Quantum Max Cut on a graph with 7 vertices and 13 edges

On 7 qubits, hᵢⱼ = (1 − SWAPᵢⱼ)/2 projects on a singlet. Bound the top eigenvalue λ of Σ hᵢⱼ over the 13 edges 1–2, 1–3, 2–3, 2–6, 2–7, 3–4, 3–5, 4–5, 4–6, 4–7, 5–6, 5–7, 6–7.

Bounds are rounded outwards (lower ones down, upper ones up). Percentages come from the printed bounds, and the share of λ that the matching achieves is rounded down.

Any state's score bounds λ from below. A maximum cut, {1,3,6,7} | {2,4,5}, misses 1–3, 4–5, 6–7, and scores 10/2 as a product state. Singlets on the matching 2–7, 3–5, 4–6 leave 1/4 on the other edges, and score 3 + 10/4 = 5.5.

From above, a star of d edges has Σh ≤ (d+1)/2, so the positive parts of 2⟨h⟩ − 1 form a fractional matching. Its dual, yᵢ + yⱼ ≥ 1 with y = 1/2 on every vertex, gives λ ≤ (13 + 3.5)/2 = 8.25.

Squares of Hermitian operators are nonnegative, and expand by h² = h and {hᵢⱼ, hᵢₖ} = (hᵢⱼ + hᵢₖ − hⱼₖ)/2. Images are under the 8 symmetries generated by (6 7), (4 5) and (2 3)(4 6)(5 7).
  (10 − 4h₁₂ − 2h₂₃ − 5(h₂₆ + h₂₇))² = 100 − 40h₁₂ − 22h₂₃ − 47.5(h₂₆ + h₂₇) − 4h₁₃ − 10(h₁₆ + h₁₇) − 5(h₃₆ + h₃₇) − 12.5h₆₇, weight 3, 2 images
  (2 − (h₂₆ + h₄₆ + h₅₆ + h₆₇))² = 4 − 1.5(h₂₆ + h₄₆ + h₅₆ + h₆₇) − 0.5(h₂₄ + h₂₅ + h₂₇ + h₄₅ + h₄₇ + h₅₇), weight 72, 4 images
  (3 − 2(h₁₂ + h₁₃ + h₂₃))² = 9 − 6(h₁₂ + h₁₃ + h₂₃), weight 26
The weighted sum is ≥ 0, with constant 2×3×100 + 4×72×4 + 26×9 = 1986. Dropping non-edges, each coefficient of −h should reach 288:
  1–2, 1–3: 3×40 + 3×4 + 26×6 = 288
  2–3: 2×3×22 + 26×6 = 288
  2–6, 2–7, 3–4, 3–5: 3×47.5 + 72×1.5 + 72×0.5 = 286.5, short by 1.5 each
  4–5, 6–7: 3×12.5 + 2×72×0.5 + 2×72×1.5 = 325.5
  4–6, 4–7, 5–6, 5–7: 2×72×1.5 + 2×72×0.5 = 288
Since h ≤ 1, λ ≤ (1986 + 6)/288 < 6.9167.

Diagonalization certifies 6.58433 ≤ λ ≤ 6.58434. Measured from the lower end, the stars are 25% off and these squares 5.0%. At level k of a hierarchy, a semidefinite program finds the best sum of squares of degree-k polynomials in Paulis or swaps:
  Pauli level 1 (7 moments): λ ≤ 8.7063, 32% off
  swap level 1 (30 moments): λ ≤ 6.6362, 0.79% off
  Pauli level 2 (30 moments): λ ≤ 6.5867, 0.036% off
  swap level 2 (50 moments, 0.4 s): λ ≤ 6.58434, <0.001% off

Uncertified ⟨h⟩ at swap level 1 (in brackets, the top eigenstate), for one edge of each symmetry class: 0.41 (0.35) on 1–2, 0.53 (0.60) on 2–3, 0.66 (0.67) on 2–6, 0.03 (0.00) on 4–5, 0.64 (0.65) on 4–6. The relaxation puts 7.622 on the 21 pairs within {1…7}, where a total spin ≥ 1/2 allows (7 − 1)(7 + 3)/8 = 7.5. That constraint alone gives 6.5885, closing 92% of the gap.

Total spin 7/2 scores 0. For each lower total spin S, the top eigenvalue, and its bound from swap level 1 with ⟨hS²⟩ = S(S+1)⟨h⟩ imposed:
  S = 5/2, irrep [6,1], dimension 7 − 1 = 6: x/2 ≈ 3.207, where x² − 10x + 23 = 0; bound 3.208
  S = 3/2, irrep [5,2], dimension 21 − 7 = 14: x/2 ≈ 5.399, where x³ − 22x² + 148x − 292 = 0; bound 5.409
  S = 1/2, irrep [4,3], dimension 35 − 21 = 14: x/2 ≈ 6.584, where x³ − 29x² + 269x − 797 = 0; bound 6.589
Only S = 1/2 has a bound reaching λ.

By the printed squares alone, the matching achieves 5.5/6.9167 ≥ 79.5% of λ.